The vertical singlet–triplet gap of thionyl chloride, by partitioning

Thionyl chloride, Cl₂OS, has the SMILES ClS(Cl)=O, whose order numbers its heavy atoms. The conformer taken has these (x, y, z) in Å and their images under x → −x: Cl1 (1.57, −0.17, 0.89), S2 (0, 0.54, −0.27), O4 (0, −0.20, −1.51). Ĥ is the Coulomb Hamiltonian of 24 electrons (34 more are frozen) in 14 orbitals: 12a′² 7a″² 13a′² 8a″² 14a′² 15a′² 16a′² 9a″² 17a′² 10a″² 11a″² 18a′² of Hartree–Fock (RHF) in cc-pVDZ, and the lowest 2 of the 3 virtual combinations closest to the STO-3G space. Its rounded integrals define a finite-basis problem, not the continuum one. Energies are in mEh, with totals counted from E(RHF) = −1391.319 Eh. The Fock levels are 12a′ −1185, 7a″ −1127, 13a′ −906 (44% on S2), 8a″ −682 (36% on S2), 14a′ −677 (46% on O4), 15a′ −657 (50% on O4), 16a′ −535, 9a″ −521, 17a′ −502, 10a″ −483, 11a″ −477, 18a′ −435 (29% on O4), 19a′ 105 (50% on S2) and 12a″ 129 (56% on S2). Percentages are uncertified weights of orbitals on atoms and, below, of vectors in excitations i → a of the RHF determinant (only the largest are listed). The active orbitals are then relaxed to minimize the mean energy of the two states below (CASSCF), and keep their names.

Bound G = E(triplet) − E(singlet) between the lowest states of each spin in these orbitals (labels in Cs), from growing sets of perturbatively selected configurations. Bounds are rounded outwards. Widths are taken from the printed bounds; other table entries, intermediate steps and diagnostics use unrounded values.

As an exception, the bounds on G come from the printed bounds on the two energies. The Ritz bound U is rounded up.

Each set starts from the heaviest configuration in its spin's lowest state, as found by an untimed diagonalization. The kept configurations give a Ritz bound U, with residual r. Replacing Ĥ's block among the others by anything smaller gives a lower bound, as a small Schur complement. Two choices are a flat floor q, and a scaled diagonal U + κ(D − U), with D each configuration's mean energy. The best q and κ are found from that whole block, and proved by Cholesky factorizations. For small r, the scaled bound is usually about U − e₂/κ, where e₂ = Σr²/(D − U) is the second-order correction.

The singlet (1617 ¹A′ states) starts from RHF's occupations. Its largest second-order terms are 5.52 (9a″ 18a′ → 19a′ 12a″), 4.94 (8a″ 14a′ → 19a′ 12a″) and 4.91 (8a″² → 12a″²). With a residual norm of 248.94 and q = 151, the flat bound is 82.62 − √(68.38² + 248.94²) ≈ −175.6.
kept | ms | U | ‖r‖ | q | flat bound | e₂ | κ | scaled bound | state that limits κ
1 | 1300 | 14.3 | 249 | 151 | −175.6 | 74.0 | 0.37 | −121.0 | 56% 18a′ → 19a′
6 | 2300 | 2.5 | 228 | 152 | −163.0 | 58.7 | 0.39 | −108.4 | 54% 18a′ → 19a′
28 | 1700 | −27.0 | 165 | 303 | −98.0 | 26.3 | 0.52 | −75.0 | 31% 11a″² → 19a′²
101 | 1400 | −47.0 | 92.3 | 528 | −66.9 | 6.03 | 0.54 | −61.5 | 27% 16a′ 11a″ → 19a′ 12a″
289 | 1400 | −51.3 | 45.4 | 672 | −54.4 | 1.20 | 0.61 | −53.5 | 18% 11a″² 18a′ → 19a′ 12a″²
728 | 2600 | −52.43 | 16.5 | 887 | −52.75 | 0.129 | 0.68 | −52.64 | 7.7% 13a′ 16a′ 10a″ 11a″ → 19a′² 12a″²
With 289 kept, the scaled bound is 0.93 under the uncertified −52.569, and the flat one 1.8.

The triplet (2031 ³A′ states) starts from 18a′ → 19a′. Its largest second-order terms are 4.96 (8a″² 18a′ → 19a′ 12a″²), 4.75 (9a″ → 12a″) and 4.40 (14a′ 10a″ → 19a′ 12a″). With a residual norm of 237.90 and q = 172, the flat bound is 171.20 − √(0.80² + 237.90²) ≈ −66.8.
kept | ms | U | ‖r‖ | q | flat bound | e₂ | κ | scaled bound | state that limits κ
1 | 2800 | 170.4 | 238 | 172 | −66.8 | 86.5 | 0.01 | −63.4 | 73% 17a′ → 19a′
7 | 3200 | 158.1 | 225 | 233 | −36.8 | 66.3 | 0.26 | 12.6 | 50% 11a″ → 12a″
32 | 3000 | 132.3 | 165 | 254 | 9.0 | 30.9 | 0.33 | 53.3 | 60% 11a″ → 12a″
119 | 3000 | 110.8 | 104 | 427 | 66.9 | 9.07 | 0.51 | 91.2 | 28% 10a″ 11a″ → 19a′²
354 | 3200 | 103.5 | 49.8 | 569 | 97.2 | 1.73 | 0.55 | 99.9 | 18% 8a″ 11a″² → 19a′² 12a″
914 | 5100 | 101.80 | 17.6 | 603 | 101.10 | 0.164 | 0.66 | 101.53 | 11% 13a′ 11a″² 18a′ → 19a′² 12a″²
With 354 kept, the scaled bound is 1.7 under the uncertified 101.624, and the flat one 4.4. Plain U − e₂ is no bound: with 119 kept it gives 101.73, above that 101.624. Ignoring the signs outside the kept 354, as Gershgorin's discs do, would cut κ from 0.55 to −1.36.

Factorizations show that no other symmetry of either spin in this space falls below its bound. Row by row, with the better lower bound, G lies in [−77.7, 291.4], [10.1, 266.5], [80.3, 207.3], [138.2, 172.3], [151.2, 157.0] and [153.96, 154.44]. The last is [4.189, 4.203] eV, with a width of 0.31% of the uncertified |G| = 154.2 mEh. In this space the singlet is lower, as row 2 is the first to show.

Varying S2–O4 (moving its two sides rigidly), with new orbitals and about 45% kept:
S2–O4 | singlet | energy | triplet | energy | G
1.30 Å | ¹A′, 94% RHF's occupations | [−15.09, −14.98] | ³A′, 91% 18a′ → 19a′ | [154.15, 154.30] | [169.13, 169.39]
1.44 Å | ¹A′, 91% RHF's occupations | [−52.64, −52.43] | ³A′, 87% 18a′ → 19a′ | [101.53, 101.80] | [153.96, 154.44]
1.70 Å | ¹A′, 81% RHF's occupations | [−4.92, −4.64] | ³A′, 64% 18a′ → 19a′ | [105.00, 105.25] | [109.64, 110.17]
1.90 Å | ¹A′, 95% RHF's occupations | [48.719, 48.803] | ³A′, 87% 18a′ → 19a′ | [189.33, 189.64] | [140.527, 140.921]
2.30 Å | ¹A′, 95% RHF's occupations | [86.222, 86.249] | ³A″, 90% 18a′ → 12a″ | [209.23, 209.39] | [122.981, 123.168]

So G is lower at 1.70 Å than at any other value shown.